Whole electrons as constraints: FCC⁻ as the C1–C2 bond stretches, (8e, 8o)

The model geometry is linear, with these bond lengths in Å: C1–C2 1.25; C2–F 1.33. From there C1–C2 is set to r = 1.25, 2.5, 3.1 and 4 Å, the pieces moving rigidly. At each point H is the Coulomb Hamiltonian of 8 electrons in the 8 active orbitals of a ¹A₁ CASSCF/def2-SVP solution, with 7 inner orbitals (5 a₁, 1 b₁, 1 b₂) kept full. This finite model is defined by its integrals in double precision, and its lower bounds say nothing about the continuum.

The active orbitals are rotated to diagonalize their Löwdin population on one side of the bond, A (C1), assigned to A if that exceeds ½, and made natural within each side. At 4 Å, A has orbitals 1 and 2 of these (C2v labels), where outer means beyond the valence shells:
1 (b₁): C1 2pπ
2 (b₂): C1 2pπ
3 (a₁): σ(C2–F); F 2p 63%, C2 2s 26%
4 (a₁): σ on C2; C2 2s 58%, C2 2p 29%
5 (b₁): C2 2pπ
6 (b₂): C2 2pπ
7 (a₁): σ*(C2–F); C2 2p 48%, F 2p 15%, non-valence 14%
8 (a₁): outer σ

E(r) is H's lowest singlet eigenvalue, in millihartree (mEh) from −175.011 hartree, and the stretching energy is E(4 Å) − E(1.25 Å). Do the density-matrix lower bounds share out fractions of an electron, and what does it buy to forbid that?

Energy bounds are rounded outwards (lower ones down, upper ones up). The gaps and percentages that follow come from the printed numbers.

⟨H⟩ is linear in the one- and two-electron density matrices (the moments), so its minimum under conditions that every state obeys is a lower bound, here certified in interval arithmetic. The minimizing moments are called the optimum. With annihilators a, occupations n = a†a and their total N, ⟨B†B⟩ ≥ 0 for any linear combination B of monomials aa (D), a†a† (Q) or a†a (G). For aaa (T1) or a†aa (T2), the three-electron terms cancel in ⟨B†B + BB†⟩ ≥ 0. The moments are spin-invariant, and obey the sum rules ⟨X(N − 8)⟩ = ⟨XS_z⟩ = 0 for X = 1 or a†a.

A count K, meaning a sum of occupations with integer coefficients, has integer eigenvalues, so ⟨(K − j)(K − j − 1)⟩ ≥ 0 for every whole j. This cut is linear in the moments. It says that if ⟨K⟩ has the fractional part f, then K's variance is at least f(1 − f), where G only asks for 0.

Full CI gives a numerically exact trial state Ψ, and a stretching energy of 303.793 mEh. Each lower bound below is followed by its gap to the trial energy, as a share of that. N_A counts the active electrons on A, and is listed by its mean and variance (rounded and uncertified). A ! marks a variance that no state could have.
r | E ≤ | N_A in Ψ | E ≥ by DQG | its N_A | E ≥ by DQG+T1+T2 | its N_A
1.25 Å | 0.461 | 3.015, 0.836 | −10.37 (3.6%) | 3.016, 0.799 | −0.295 (0.25%) | 3.015, 0.829
2.5 Å | 259.46 | 2.503, 0.293 | 233.4 (8.6%) | 2.559, 0.197 ! | 255.50 (1.3%) | 2.521, 0.272
3.1 Å | 290.998 | 2.229, 0.181 | 271.48 (6.4%) | 2.370, 0.126 ! | 284.79 (2.0%) | 2.326, 0.144 !
4 Å | 304.254 | 2.001, 0.001 | 281.3 (7.6%) | 2.233, 0.002 ! | 288.35 (5.2%) | 2.221, 0.001 !
So at 4 Å, DQG and DQG+T1+T2 share the charge between the sides as no state or mixture of states could. (A's number of orbitals is 2 at 4 Å but 3 at 1.25 Å, 3 at 2.5 Å and 3 at 3.1 Å, which shifts N_A between rows by itself.)

At 4 Å, Ψ has the leading weights |11221100⟩ 0.975, |11211110⟩ 0.0073, |11201120⟩ 0.0033, |11021120⟩ 0.0033 (digits are occupations), and the mean occupations 1.00, 1.00, 1.98, 1.98, 1.00, 1.00, 0.03, 0.01. The DQG optimum has 1.12, 1.12, 1.98, 1.97, 0.89, 0.89, 0.03, 0.01. A search over coefficients 0 and ±1 now adds, at first one at a time, cuts that are violated by over 0.001 (n with no arrow counts both spins). Each line describes the optimum under the cuts above it, only the first few are shown, and a sum marked ≈ was taken before rounding. From DQG, each line's cut is the best of up to six tried, except an opening one for N_A.

From DQG, where E ≥ 281.3:
K = N_A = n₁ + n₂ has the mean 1.116 + 1.116 ≈ 2.233 and, from its terms' variances and covariances, the variance 0.103 + 0.103 + 2(−0.102) ≈ 0.002, below 0.233×0.767 = 0.179 (in Ψ, 2.001 and 0.001). Imposing ⟨(K − 2)(K − 3)⟩ ≥ 0 gives E ≥ 299.99, with 81% of the gap closed.
K = n₁ + n₂ + n₅ + n₆ − n₇↓ − n₈↓ has the mean 3.9827 and the variance 0.0128, below 0.9827×0.0173 = 0.0170 (in Ψ, 3.9826 and 0.0175). Imposing ⟨(K − 3)(K − 4)⟩ ≥ 0 gains next to nothing.

From DQG+T1+T2, where E ≥ 288.35:
K = N_A = n₁ + n₂ has the mean 2.221 and the variance 0.001, below 0.221×0.779 = 0.172 (in Ψ, 2.001 and 0.001). Imposing ⟨(K − 2)(K − 3)⟩ ≥ 0 gives E ≥ 304.166, with 99.4% of the gap closed.

At 2.5 Å, the orbitals are 1 [C1 2pπ, b₁], 2 [C1 2pπ, b₂], 3 [C1 2pσ, a₁], 4 [σ(C2–F), a₁], 5 [σ on C2, a₁], 6 [C2 2pπ, b₁], 7 [C2 2pπ, b₂] and 8 [σ*(C2–F), a₁], with the first 3 on A. Ψ has the leading weights |11022110⟩ 0.486, |11121110⟩ 0.397, |21022010⟩ 0.031, |12022100⟩ 0.031, and the mean occupations 1.03, 1.03, 0.45, 1.98, 1.55, 0.97, 0.97, 0.02. The DQG optimum has 1.07, 1.07, 0.43, 1.98, 1.58, 0.93, 0.93, 0.03.

From DQG, where E ≥ 233.4:
K = N_A = n₁ + n₂ + n₃ has the mean 1.067 + 1.067 + 0.426 ≈ 2.559 and, from its terms' variances and covariances, the variance 0.084 + 0.084 + 0.287 + 2(−0.015 − 0.057 − 0.057) ≈ 0.197, below 0.559×0.441 = 0.247 (in Ψ, 2.503 and 0.293). Imposing ⟨(K − 2)(K − 3)⟩ ≥ 0 gives E ≥ 235.6, with 8.4% of the gap closed.
K = n₅↑ + n₆ + n₇ has the mean 2.6363 and the variance 0.2249, below 0.6363×0.3637 = 0.2314 (in Ψ, 2.7194 and 0.2309). Imposing ⟨(K − 2)(K − 3)⟩ ≥ 0 gives E ≥ 235.7, with 8.8% of the gap closed so far.

The lower bounds after up to 25 such cuts each (at most 12 a round), with the share of each gap that the cut for N_A alone closes, and that all of them close (– if the search found none violated by over 0.001 at the start, or there was no gap):
r | DQG and cuts | N_A alone | all cuts | DQG+T1+T2 and cuts | N_A alone | all cuts
1.25 Å | −10.31 (3.5%) | – | 0.6% | −0.295 (0.25%) | – | –
2.5 Å | 235.7 (7.8%) | 8.4% (E ≥ 235.6) | 8.8% | 255.50 (1.3%) | – | –
3.1 Å | 281.96 (3.0%) | 49% (E ≥ 281.08) | 54% | 290.105 (0.29%) | 77% (E ≥ 289.576) | 86%
4 Å | 300.03 (1.4%) | 81% (E ≥ 299.99) | 82% | 304.166 (0.029%) | 99.4% (E ≥ 304.166) | 99.4%

At 4 Å, DQG with cuts (0.9 s, the whole search included) is tighter than DQG+T1+T2 without (2.0 s). In this orbital space the stretching energy is at least 281.3 − 0.461 = 280.839 mEh by DQG, and at least 304.166 − 0.461 = 303.705 by DQG+T1+T2 and cuts.